Weighted clusters for the transverse-field Ising ferromagnet on a bond-depleted checkerboard lattice, J = (−1, −1, −0.5, −0.5), h = 2.5

Spins 1/2 with Pauli matrices X, Y, Z sit on an infinite checkerboard lattice with 1/6 of its bonds removed. Its 2D cell has four sites (A, B1, B2, C), and B1(−1,0) is B1 shifted by (−1,0) cells. Each cell's ten bonds form four symmetry classes:
class 1, J₁ = −1: A–B1, A–B1(−1,0), A–B2, A–B2(−1,0) (making one-dimensional strands)
class 2, J₂ = −1: B1–C, B1–C(1,0), B2–C(0,1), B2–C(1,1) (making one-dimensional strands)
class 3, J₃ = −0.5: B1–B2 (making dimers)
class 4, J₄ = −0.5: A–A(1,0) (making chains)
H = Σ J ZᵢZⱼ − h Σ Xᵢ counts each bond once, with h = 2.5. Bound the ground-state energy per site, e.

Bounds are rounded outwards (lower ones down, upper ones up). Gaps and percentages come from the printed numbers.

Let z₁, z₂, z₃, z₄ be the means of ⟨ZZ⟩ over each class and x(A), x(B), x(C) those of ⟨X⟩ over each letter's sites. Then e = −z₁ − z₂ − 0.125 z₃ − 0.125 z₄ − 0.625 x(A) − 1.25 x(B) − 0.625 x(C). A site's X term anticommutes with its half of its bonds, of norm 2.5 at an A site, 2.25 at a B site and 2 at a C site. Their squares add, so e ≥ −(1/4)√(2.5² + 2.5²) − (1/2)√(2.5² + 2.25²) − (1/4)√(2.5² + 2²) ≥ −3.3660.

Any state bounds e from above. These repeat a unit along the given cell vectors, perhaps with commuting or disjoint gates on top, so that interval arithmetic can evaluate them on the infinite lattice.
optimized unit | repeated by | e ≤
four unentangled spins | (1,0) (0,1) | −2.9475
four spins with 10 commuting gates exp(−iθSᶻSᶻ), one a bond, in local axes | (1,0) (0,1) | −2.9625
one 16-site cluster | (2,1) (2,−1) | −2.9592
one 16-site cluster joined by three 4-site gates | (2,1) (2,−1) | −2.9637

For Anderson's cluster bound, spread one cell's total couplings, −4 for z₁, −4 for z₂, −0.5 for z₃, −0.5 for z₄, −2.5 for x(A), −5 for x(B) and −2.5 for x(C), over the matching terms in a cluster, to make an operator W. Averaged over its symmetry copies, ⟨W⟩ = 4e in the ground state, so e ≥ λ/4 for its lowest eigenvalue λ. The weights can be tuned, and other terms added with weights that cancel over equivalent places, since neither changes that average. These are four of 34 clusters tried with tuned weights, each the best trade-off of bound and simplicity in its size range, except IV, picked as a weaker contrast:
I, B1 with its five neighbours and one further site: B1, B2, C, C(1,0), B2(0,−1), A, A(1,0)
II, B1 with its five neighbours and three further sites: B1, B2, C, C(1,0), B2(0,−1), A, A(1,0), B1(1,0), B1(−1,0)
III, a square with six of its eight neighbours and one further site: A, B1, C, B1(−1,0), B2, B2(−1,0), C(0,1), A(1,0), A(−1,0), B2(0,−1), B2(−1,−1)
IV, A with its six neighbours and four further sites: A, A(1,0), A(−1,0), B1, B2, B1(−1,0), B2(−1,0), C, C(0,1), A(2,0), A(−2,0)

The table has certified lower bounds on e, with the number of free weights in brackets. The gap is from a row's best bound to the best trial state's energy, relative to that energy's magnitude, 2.9637.
cluster | sites | bonds by class | equal weights | tuned weights | added pair terms | added three-site terms | gap | seconds
I | 7 | 4+4+1+1 | −3.0566 | −3.0070 (4) | −3.0065 (8) | −3.0064 (22) | 1.4% | 0.4
II | 9 | 6+6+1+1 | −3.0307 | −2.9881 (7) | −2.9859 (15) | −2.9858 (44) | 0.75% | 1
III | 11 | 8+6+2+2 | −3.0577 | −2.9801 (9) | −2.9774 (40) | not run | 0.46% | 2
IV | 11 | 8+4+2+4 | −3.0847 | −2.9927 (4) | −2.9898 (14) | −2.9897 (56) | 0.88% | 2
On III, tuned weights close 83% of the gap from −3.0577 and added pair terms 2.9%.

Number the sites of III from 1 to 11. Each row's terms share its weight evenly.
for | terms | equal weight | mean in a ground state of that W | tuned weight
z₁ | 1–2, 1–4 | −1 | 0.764 | −1.8
z₁ | 1–5, 1–6 | −1 | 0.752 | −1.2
z₁ | 2–8, 4–9 | −1 | 0.665 | −0.8
z₁ | 5–8, 6–9 | −1 | 0.657 | −0.2
z₂ | 2–3, 3–4 | −4/3 | 0.654 | −2.4
z₂ | 3–10, 3–11 | −4/3 | 0.455 | −1.3
z₂ | 5–7, 6–7 | −4/3 | 0.571 | −0.3
z₃ | 2–5, 4–6 | −0.5 | 0.702 | −0.5
z₄ | 1–8, 1–9 | −0.5 | 0.685 | −0.5
x(A) | 1 | −5/6 | 0.434 | −1.8
x(A) | 8, 9 | −5/3 | 0.653 | −0.7
x(B) | 2, 4 | −5/3 | 0.535 | −3.1
x(B) | 5, 6 | −5/3 | 0.556 | −1.2
x(B) | 10, 11 | −5/3 | 0.867 | −0.7
x(C) | 3 | −1.25 | 0.631 | −2.3
x(C) | 7 | −1.25 | 0.765 | −0.2
Equal weights let x(B) be 0.535 on site 2 but 0.867 on the equivalent site 10. Tuning gives these two terms the weights −1.6 and −0.35, and both means become 0.627 in a mixture of the tuned W's lowest states. With these rounded weights, interval Cholesky factorization proves W ≥ −11.9235, so e ≥ −2.9809. The table's −2.9801 comes from a separate certificate, with the weights tuned to seven decimals.

That optimum still tells apart operators that the lattice makes equivalent. Added terms equalize the set below, the best of up to four tried, using two of the 31 further free weights.
added terms | mean beforehand | weight
Z₂Z₄ | 0.600 | −0.17
Z₅Z₆ | 0.608 | 0.01
Z₁₀Z₁₁ | 0.629 | 0.16
The 16 earlier weights are now −1.78, −1.1, −0.89, −0.23, −2.32, −1.38, −0.3, −0.5, −0.5, −1.73, −0.77, −3.33, −1.21, −0.46, −2.34, −0.16. With this rounding, W ≥ −11.9178, so e ≥ −2.9795, a gain of 0.0014. The table's −2.9774 comes from a separate certificate, with all 40 free weights tuned to seven decimals.

The best lower bound is the table's entry for III with added pair terms, whose certificate isn't printed. So −2.9774 ≤ e ≤ −2.9637, which is 0.0162 to 0.0299 below the unentangled state's −2.9475. Quantum Monte Carlo on 880 sites at temperature 1/10 gives an uncertified −2.9637 ± 0.0008.
uncertified mean | optimum of cluster III | best trial state | difference × coefficient in e
z₁ | 0.6527 | 0.6896 | −0.0369
z₂ | 0.6158 | 0.6426 | −0.0268
z₃ | 0.6158 | 0.6591 | −0.0054
z₄ | 0.6690 | 0.7062 | −0.0047
x(A) | 0.5776 | 0.5407 | 0.0231
x(B) | 0.6231 | 0.5844 | 0.0484
x(C) | 0.6535 | 0.6279 | 0.0160
The last column adds up to 0.0137, which is cluster III's gap.

Retuning cluster III, without added terms, at other values of h gives these bounds, beside some of its uncertified means:
h | e ≥ | x(A) | x(B) | x(C)
1 | −2.3624 | 0.20 | 0.22 | 0.25
1.5 | −2.5045 | 0.31 | 0.34 | 0.38
2 | −2.7076 | 0.43 | 0.47 | 0.51
3 | −3.3318 | 0.75 | 0.79 | 0.79
3.5 | −3.7482 | 0.86 | 0.88 | 0.88
4.5 | −4.6681 | 0.94 | 0.95 | 0.94
Used as a trial state at another h, the original ground state has energy e + (−0.25 x(A) − 0.5 x(B) − 0.25 x(C))(h − 2.5), which can't be below that row's bound. Since e ≤ −2.9637, h = 3 gives 0.25 x(A) + 0.5 x(B) + 0.25 x(C) ≤ (−3.3318 + 2.9637)/(−0.5) ≤ 0.737 and h = 2 gives 0.25 x(A) + 0.5 x(B) + 0.25 x(C) ≥ (−2.7076 + 2.9637)/0.5 ≥ 0.512.